A lower bound worked in full for oxamide (C₂H₄N₂O₂), (4e, 4o)

The model geometry is planar C2h, with these bond lengths in Å: C1–N1, C2–N2 1.34; C1–O1, C2–O2 1.21; C1–C2 1.54; N1–H1, N2–H4 1.01; N1–H2, N2–H3 1.01. Angles: C2–C1–N1 112°, O1–C1–N1 126°, H1–N1–C1 117°, H2–N1–C1 122°. Dihedrals: N2–C2–C1–N1 180°, C2–C1–N1–H1 0°. H is the Coulomb Hamiltonian of 4 electrons in the 4 natural orbitals of a ¹Ag CASSCF/cc-pVDZ solution, with 21 inner orbitals (10 ag, 1 bg, 1 au, 9 bu) kept full.

Orbitals (C2h labels; main atomic weights):
1 (au): π(C–O, C–C); O 2p 66%, C 2p 25%
2 (bg): mixed π; O 2p 77%, C 2p 19%
3 (au): π*(C–N, C–O); C 2p 51%, O 2p 32%
4 (bg): π*(C–O, C–C); C 2p 59%, O 2p 21%, non-valence 14%

With E_pq = Σ_σ a†_pσ a_qσ, and leaving out the constant energy of the nuclei and inner orbitals, H = Σ h_pq E_pq + ½ Σ (pq|rs)(E_pq E_rs − δ_qr E_ps). The integrals below, rounded to whole millihartrees (mEh), define this finite model, whose lower bounds say nothing about the continuum. Those not related to them by permutation symmetry are zero.
h₁₁ = −1447, h₂₂ = −1457, h₃₃ = −1039, h₄₄ = −866, h₁₃ = 109, h₂₄ = −110
(11|11) = 376, (22|22) = 401, (33|33) = 388, (44|44) = 399, (11|22) = 386, (11|33) = 371, (11|44) = 374, (22|33) = 376, (22|44) = 380, (33|44) = 390
(12|12) = 207, (13|13) = 90, (14|14) = 76, (23|23) = 94, (24|24) = 82, (34|34) = 166
(11|13) = −55, (11|24) = 51, (12|14) = 66, (12|23) = −102, (12|34) = −173, (13|22) = −72, (13|24) = −85, (13|33) = −34, (13|44) = −30, (14|23) = −82, (14|34) = −42, (22|24) = 65, (23|34) = 73, (24|33) = 36, (24|44) = 29

Enclose its lowest singlet energy E by a trial state and a certificate short enough to check.

Energy bounds are rounded outwards (lower ones down, upper ones up), and floors on eigenvalues and the certificate's constant are rounded down. Gaps come from the printed energies.

The determinant Φ with occupations |2200⟩ has E₀ = 2h₁₁ + 2h₂₂ + (11|11) + (22|22) + 4(11|22) − 2(12|12) = −3901. These orthogonal functions have its spin:
E₃₂²Φ/2, with coupling to Φ (23|23) = 94, lies −2h₂₂ + 2h₃₃ − (22|22) + (33|33) − 4(11|22) + 4(11|33) + 2(12|12) − 2(13|13) = 997 above it
E₃₁E₄₂Φ, with squared norm 4 and coupling to Φ 4(13|24) − 2(14|23) = −176
E₄₁²Φ/2, with coupling to Φ (14|14) = 76
E₃₁²Φ/2, with coupling to Φ (13|13) = 90
E₄₂²Φ/2, with coupling to Φ (24|24) = 82
On Φ and these, H − E₀ has the lower triangle [0; 94, 997; −176, 510, 5078; 76, 0, 510, 1411; 90, 207, 6, 166, 1014; 82, 166, 6, 207, 0, 1394]. The coefficients 1, −0.1, 0.05, −0.06, −0.06, −0.04 give E ≤ −3901 − 31.4738/1.0288 ≤ −3931.59. Full CI, which is numerically exact, gives E ≤ −3955.640, so the correlation energy E₀ − E is 54.640 mEh.

On 4 electrons, H is a sum over pairs of K = (h + h′)/3 + v, where h and h′ act on the pair's two electrons and v is their repulsion. A singlet has on average 3 singlet and 3 triplet pairs. Each costs at least K's lowest eigenvalue for its spin (the D condition). The normalized pair 11 has 2×(−1447)/3 + 376 = −588.7, and 12 has (−1447 − 1457)/3 + 386 ± 207. Here are K's blocks, as rounded lower triangles, each with a floor on its eigenvalues that was proved by exact elimination.
Singlet 11, 13, 22, 24, 33, 44: [−588.7; −26.4, −367.7; 207.0, −144.2, −570.3; 93.3, −255.0, 40.1, −312.3; 90.0, 3.3, 94.0, 103.2, −304.7; 76.0, −59.4, 82.0, −10.8, 166.0, −178.3] ≥ −824.1
Singlet 12, 14, 23, 34: [−375.0; 80.3, −321.0; −137.7, −258.0, −362.0; −167.0, −35.7, 72.3, −79.0] ≥ −611.8
Triplet 12, 14, 23, 34: [−789.0; −51.7, −473.0; −66.3, −88.0, −550.0; −3.0, 48.3, 73.7, −411.0] ≥ −824.2
Triplet 13, 24: [−547.7; −91.0, −476.3] ≥ −609.8
So E ≥ −3×824.1 − 3×824.2 = −4944.9, a gap of 1811% of the correlation energy.

Holes give the Q condition. The full shell has the Fock elements F₁₁ = −1447 + 376 + 2×386 − 207 + 2×371 − 90 + 2×374 − 76 = 818, F₂₂ = −1457 + 401 + 2×386 − 207 + 2×376 − 94 + 2×380 − 82 = 845, F₃₃ = −1039 + 388 + 2×371 − 90 + 2×376 − 94 + 2×390 − 166 = 1273, F₄₄ = −866 + 399 + 2×374 − 76 + 2×380 − 82 + 2×390 − 166 = 1497, F₁₃ = −40 and F₂₄ = 19, and the energy tr(h + F) = −376. Its 4 holes have −F for h and the same repulsion, and form 3 singlet and 3 triplet pairs.
Singlet 11, 13, 22, 24, 33, 44: [−169.3; −58.9, −236.0; 207.0, −144.2, −162.3; 93.3, −255.0, 83.0, −318.7; 90.0, −29.2, 94.0, 103.2, −460.7; 76.0, −59.4, 82.0, 32.1, 166.0, −599.0] ≥ −721.5
Singlet 12, 14, 23, 34: [38.7; 110.7, −321.7; −160.7, −258.0, −236.0; −167.0, −58.7, 102.7, −367.3] ≥ −543.5
Triplet 12, 14, 23, 34: [−375.3; −21.3, −473.7; −43.3, −88.0, −424.0; −3.0, 25.3, 43.3, −699.3] ≥ −713.1
Triplet 13, 24: [−416.0; −91.0, −482.7] ≥ −546.3
So E ≥ −376 − 3×721.5 − 3×713.1 = −4679.8, a gap of 1325%.

Subtracting squares first does better. Let γ_pq = ⟨E_pq⟩ and Γ_pq,rs = Σ_στ ⟨a†_pσ a†_qτ a_sτ a_rσ⟩ = Γ_qp,sr = Γ_rs,pq in a real state, so that ⟨H⟩ = Σ h_pq γ_pq + ½ Σ (pr|qs) Γ_pq,rs. ‖B‖² is ⟨B†B⟩ summed over any spin components, P†_pq = a†_p↑a†_q↓ + a†_q↑a†_p↓ (one term if p = q), and σ_pq = a†_p σ a_q with Pauli's matrices.
s₁ = ‖P†₁₂ − 0.7P†₂₃ + 0.42P†₁₄ − 0.18P†₃₄‖² = 3.3976 − 1.1764γ₁₁ − 1.49γ₂₂ − 0.5224γ₃₃ − 0.2088γ₄₄ + 1.5512γ₁₃ − 1.092γ₂₄ + Γ₁₂,₁₂ + Γ₁₂,₂₁ + 0.1764Γ₁₄,₁₄ + 0.1764Γ₁₄,₄₁ + 0.49Γ₂₃,₂₃ + 0.49Γ₂₃,₃₂ + 0.0324Γ₃₄,₃₄ + 0.0324Γ₃₄,₄₃ + 0.84Γ₁₂,₁₄ − 1.4Γ₁₂,₂₃ − 1.4Γ₁₂,₃₂ − 0.36Γ₁₂,₃₄ + 0.84Γ₁₂,₄₁ − 0.36Γ₁₂,₄₃ − 0.588Γ₁₄,₂₃ − 0.588Γ₁₄,₃₂ − 0.1512Γ₁₄,₃₄ − 0.1512Γ₁₄,₄₃ + 0.252Γ₂₃,₃₄ + 0.252Γ₂₃,₄₃
s₂ = ‖P†₂₂ + 0.9P†₁₁ + 0.17P†₃₃ + 0.16P†₄₄‖² = 1.8645 − 0.81γ₁₁ − γ₂₂ − 0.0289γ₃₃ − 0.0256γ₄₄ + 0.405Γ₁₁,₁₁ + 0.5Γ₂₂,₂₂ + 0.01445Γ₃₃,₃₃ + 0.0128Γ₄₄,₄₄ + 0.9Γ₁₁,₂₂ + 0.153Γ₁₁,₃₃ + 0.144Γ₁₁,₄₄ + 0.17Γ₂₂,₃₃ + 0.16Γ₂₂,₄₄ + 0.0272Γ₃₃,₄₄
s₃ = ‖P†₁₁ − 0.91P†₁₃ + 0.66P†₂₄ + 0.09P†₃₃‖² = 3.5355 − 1.8281γ₁₁ − 0.4356γ₂₂ − 0.8362γ₃₃ − 0.4356γ₄₄ + 1.9838γ₁₃ + 0.5Γ₁₁,₁₁ + 0.8281Γ₁₃,₁₃ + 0.8281Γ₁₃,₃₁ + 0.4356Γ₂₄,₂₄ + 0.4356Γ₂₄,₄₂ + 0.00405Γ₃₃,₃₃ − 1.82Γ₁₁,₁₃ + 1.32Γ₁₁,₂₄ + 0.09Γ₁₁,₃₃ − 1.2012Γ₁₃,₂₄ − 0.1638Γ₁₃,₃₃ − 1.2012Γ₁₃,₄₂ + 0.1188Γ₂₄,₃₃
s₄ = ‖P†₂₂ − 0.86P†₁₃ + 0.65P†₂₄ + 0.09P†₃₃‖² = 3.3323 − 0.7396γ₁₁ − 1.4225γ₂₂ − 0.7477γ₃₃ − 0.4225γ₄₄ + 0.1548γ₁₃ − 1.3γ₂₄ + 0.7396Γ₁₃,₁₃ + 0.7396Γ₁₃,₃₁ + 0.5Γ₂₂,₂₂ + 0.4225Γ₂₄,₂₄ + 0.4225Γ₂₄,₄₂ + 0.00405Γ₃₃,₃₃ − 1.72Γ₁₃,₂₂ − 1.118Γ₁₃,₂₄ − 0.1548Γ₁₃,₃₃ − 1.118Γ₁₃,₄₂ + 1.3Γ₂₂,₂₄ + 0.09Γ₂₂,₃₃ + 0.117Γ₂₄,₃₃
s₅ = ‖P†₂₃ + 0.9P†₁₂ − 0.54P†₁₄ − 0.12P†₃₄‖² = 4.232 − 1.1016γ₁₁ − 1.81γ₂₂ − 1.0144γ₃₃ − 0.306γ₄₄ − 1.9296γ₁₃ + 1.212γ₂₄ + 0.81Γ₁₂,₁₂ + 0.81Γ₁₂,₂₁ + 0.2916Γ₁₄,₁₄ + 0.2916Γ₁₄,₄₁ + Γ₂₃,₂₃ + Γ₂₃,₃₂ + 0.0144Γ₃₄,₃₄ + 0.0144Γ₃₄,₄₃ − 0.972Γ₁₂,₁₄ + 1.8Γ₁₂,₂₃ + 1.8Γ₁₂,₃₂ − 0.216Γ₁₂,₃₄ − 0.972Γ₁₂,₄₁ − 0.216Γ₁₂,₄₃ − 1.08Γ₁₄,₂₃ − 1.08Γ₁₄,₃₂ + 0.1296Γ₁₄,₃₄ + 0.1296Γ₁₄,₄₃ − 0.24Γ₂₃,₃₄ − 0.24Γ₂₃,₄₃
s₆ = ‖σ₁₁ + 0.81σ₂₂ + 0.71σ₃₃‖² = 3γ₁₁ + 1.9683γ₂₂ + 1.5123γ₃₃ − 3Γ₁₁,₁₁ − 1.62Γ₁₂,₁₂ − 3.24Γ₁₂,₂₁ − 1.42Γ₁₃,₁₃ − 2.84Γ₁₃,₃₁ − 1.9683Γ₂₂,₂₂ − 1.1502Γ₂₃,₂₃ − 2.3004Γ₂₃,₃₂ − 1.5123Γ₃₃,₃₃
s₇ = ‖σ₃₄ + 0.62σ₄₃‖² = 1.1532γ₃₃ + 3γ₄₄ − 2.7688Γ₃₄,₃₄ − 1.3844Γ₃₄,₄₃ − 3.72Γ₃₃,₄₄
s₈ = ‖σ₄₄ + 0.9σ₃₃‖² = 2.43γ₃₃ + 3γ₄₄ − 2.43Γ₃₃,₃₃ − 1.8Γ₃₄,₃₄ − 3.6Γ₃₄,₄₃ − 3Γ₄₄,₄₄
s₉ = ‖E₂₄ − 0.14E₃₁ + 0.09E₄₂‖² = 0.0196γ₁₁ + 0.0081γ₂₂ + γ₄₄ + 0.0196Γ₁₃,₃₁ + 1.0081Γ₂₄,₄₂ − 0.28Γ₁₂,₃₄ − 0.0252Γ₁₄,₃₂ + 0.18Γ₂₂,₄₄

In ⟨H⟩ − 205s₁ − 221s₂ − 85s₃ − 110s₄ − 53s₅ − 13.6s₆ − 24.6s₇ − 12.2s₈ − 18.7s₉, these coefficients change:
constant: −3.3976×205 − 1.8645×221 − 3.5355×85 − 3.3323×110 − 4.232×53 ≥ −1999.93
γ₁₁: −1447 + 1.1764×205 + 0.81×221 + 1.8281×85 + 0.7396×110 + 1.1016×53 − 3×13.6 − 0.0196×18.7 ≈ −772.87
γ₂₂: −1457 + 1.49×205 + 221 + 0.4356×85 + 1.4225×110 + 1.81×53 − 1.9683×13.6 − 0.0081×18.7 ≈ −668.04
γ₃₃: −1039 + 0.5224×205 + 0.0289×221 + 0.8362×85 + 0.7477×110 + 1.0144×53 − 1.5123×13.6 − 1.1532×24.6 − 2.43×12.2 ≈ −797.02
γ₄₄: −866 + 0.2088×205 + 0.0256×221 + 0.4356×85 + 0.4225×110 + 0.306×53 − 3×24.6 − 3×12.2 − 18.7 ≈ −846.92
γ₁₃: 218 − 1.5512×205 − 1.9838×85 − 0.1548×110 + 1.9296×53 ≈ −183.38
γ₂₄: −220 + 1.092×205 + 1.3×110 − 1.212×53 ≈ 82.62
Γ₁₁,₁₁: 188 − 0.405×221 − 0.5×85 + 3×13.6 ≈ 96.8
Γ₁₂,₁₂: 386 − 205 − 0.81×53 + 1.62×13.6 ≈ 160.1
Γ₁₂,₂₁: 207 − 205 − 0.81×53 + 3.24×13.6 ≈ 3.13
Γ₁₃,₁₃: 371 − 0.8281×85 − 0.7396×110 + 1.42×13.6 ≈ 238.57
Γ₁₃,₃₁: 90 − 0.8281×85 − 0.7396×110 + 2.84×13.6 − 0.0196×18.7 ≈ −23.49
Γ₁₄,₁₄: 374 − 0.1764×205 − 0.2916×53 ≈ 322.38
Γ₁₄,₄₁: 76 − 0.1764×205 − 0.2916×53 ≈ 24.38
Γ₂₂,₂₂: 200.5 − 0.5×221 − 0.5×110 + 1.9683×13.6 ≈ 61.77
Γ₂₃,₂₃: 376 − 0.49×205 − 53 + 1.1502×13.6 ≈ 238.19
Γ₂₃,₃₂: 94 − 0.49×205 − 53 + 2.3004×13.6 ≈ −28.16
Γ₂₄,₂₄: 380 − 0.4356×85 − 0.4225×110 ≈ 296.5
Γ₂₄,₄₂: 82 − 0.4356×85 − 0.4225×110 − 1.0081×18.7 ≈ −20.35
Γ₃₃,₃₃: 194 − 0.01445×221 − 0.00405×85 − 0.00405×110 + 1.5123×13.6 + 2.43×12.2 ≈ 240.23
Γ₃₄,₃₄: 390 − 0.0324×205 − 0.0144×53 + 2.7688×24.6 + 1.8×12.2 ≈ 472.67
Γ₃₄,₄₃: 166 − 0.0324×205 − 0.0144×53 + 1.3844×24.6 + 3.6×12.2 ≈ 236.57
Γ₄₄,₄₄: 199.5 − 0.0128×221 + 3×12.2 ≈ 233.27
Γ₁₁,₁₃: −110 + 1.82×85 = 44.7
Γ₁₁,₂₂: 207 − 0.9×221 = 8.1
Γ₁₁,₂₄: 132 − 1.32×85 = 19.8
Γ₁₁,₃₃: 90 − 0.153×221 − 0.09×85 ≈ 48.54
Γ₁₁,₄₄: 76 − 0.144×221 ≈ 44.18
Γ₁₂,₁₄: 102 − 0.84×205 + 0.972×53 ≈ −18.68
Γ₁₂,₂₃: −204 + 1.4×205 − 1.8×53 = −12.4
Γ₁₂,₃₂: −144 + 1.4×205 − 1.8×53 = 47.6
Γ₁₂,₃₄: −170 + 0.36×205 + 0.216×53 + 0.28×18.7 ≈ −79.52
Γ₁₂,₄₁: 132 − 0.84×205 + 0.972×53 ≈ 11.32
Γ₁₂,₄₃: −164 + 0.36×205 + 0.216×53 ≈ −78.75
Γ₁₃,₂₂: −204 + 1.72×110 = −14.8
Γ₁₃,₂₄: −346 + 1.2012×85 + 1.118×110 ≈ −120.92
Γ₁₃,₃₃: −68 + 0.1638×85 + 0.1548×110 ≈ −37.05
Γ₁₃,₄₂: −164 + 1.2012×85 + 1.118×110 ≈ 61.08
Γ₁₄,₂₃: −346 + 0.588×205 + 1.08×53 = −168.22
Γ₁₄,₃₂: −170 + 0.588×205 + 1.08×53 + 0.0252×18.7 ≈ 8.25
Γ₁₄,₃₄: −60 + 0.1512×205 − 0.1296×53 ≈ −35.87
Γ₁₄,₄₃: −84 + 0.1512×205 − 0.1296×53 ≈ −59.87
Γ₂₂,₂₄: 130 − 1.3×110 = −13
Γ₂₂,₃₃: 94 − 0.17×221 − 0.09×110 = 46.53
Γ₂₂,₄₄: 82 − 0.16×221 − 0.18×18.7 ≈ 43.27
Γ₂₃,₃₄: 146 − 0.252×205 + 0.24×53 = 107.06
Γ₂₃,₄₃: 72 − 0.252×205 + 0.24×53 = 33.06
Γ₂₄,₃₃: 146 − 0.1188×85 − 0.117×110 ≈ 123.03
Γ₃₃,₄₄: 166 − 0.0272×221 + 3.72×24.6 ≈ 251.5
Sharing each, unrounded, among its equal moments gives new integrals, and a new K.
Singlet 11, 13, 22, 24, 33, 44: [−321.65; −11.61, −308.21; 8.10, −10.47, −321.82; 14.00, −29.92, 10.28, −228.84; 48.54, −69.42, 46.53, 87.00, −50.88; 44.18, −59.40, 43.27, 60.49, 251.50, −98.07] ≥ −330.21
Singlet 12, 14, 23, 34: [−317.07; 10.09, −193.16; −12.96, −79.98, −278.32; −79.13, −78.44, 83.83, 161.26] ≥ −330.21
Triplet 12, 14, 23, 34: [−323.33; −1.23, −241.93; 0.56, −88.24, −221.99; −0.38, −18.56, 23.23, −311.88] ≥ −323.47
Triplet 13, 24: [−261.24; −91.00, −188.13] ≥ −322.76
So E ≥ −1999.93 − 3×330.21 − 3×323.47 = −3960.97, a gap of 9.8%, and with the short trial state −3960.97 ≤ E ≤ −3931.59.

What each square buys, with the weights optimized afresh each time:
square | E ≥ with those up to it | E ≥ with all but it
s₁ | −4409 | −4561
s₂ | −4127.7 | −4341
s₃ | −4104.7 | −4061.0
s₄ | −4058.4 | −4077.4
s₅ | −3979.4 | −4051.1
s₆ | −3969.3 | −3977.5
s₇ | −3965.6 | −3963.9
s₈ | −3962.5 | −3964.9
s₉ | −3959.8 | −3962.5

A semidefinite program over all squares of aa, a†a† and a†a (DQG) certifies −3955.664 (a gap of 0.044%, in 0.02 s). Adding T1 and T2′, the sums of two squares of cubic operators whose three-electron terms cancel, gives −3955.641 (exact but for rounding).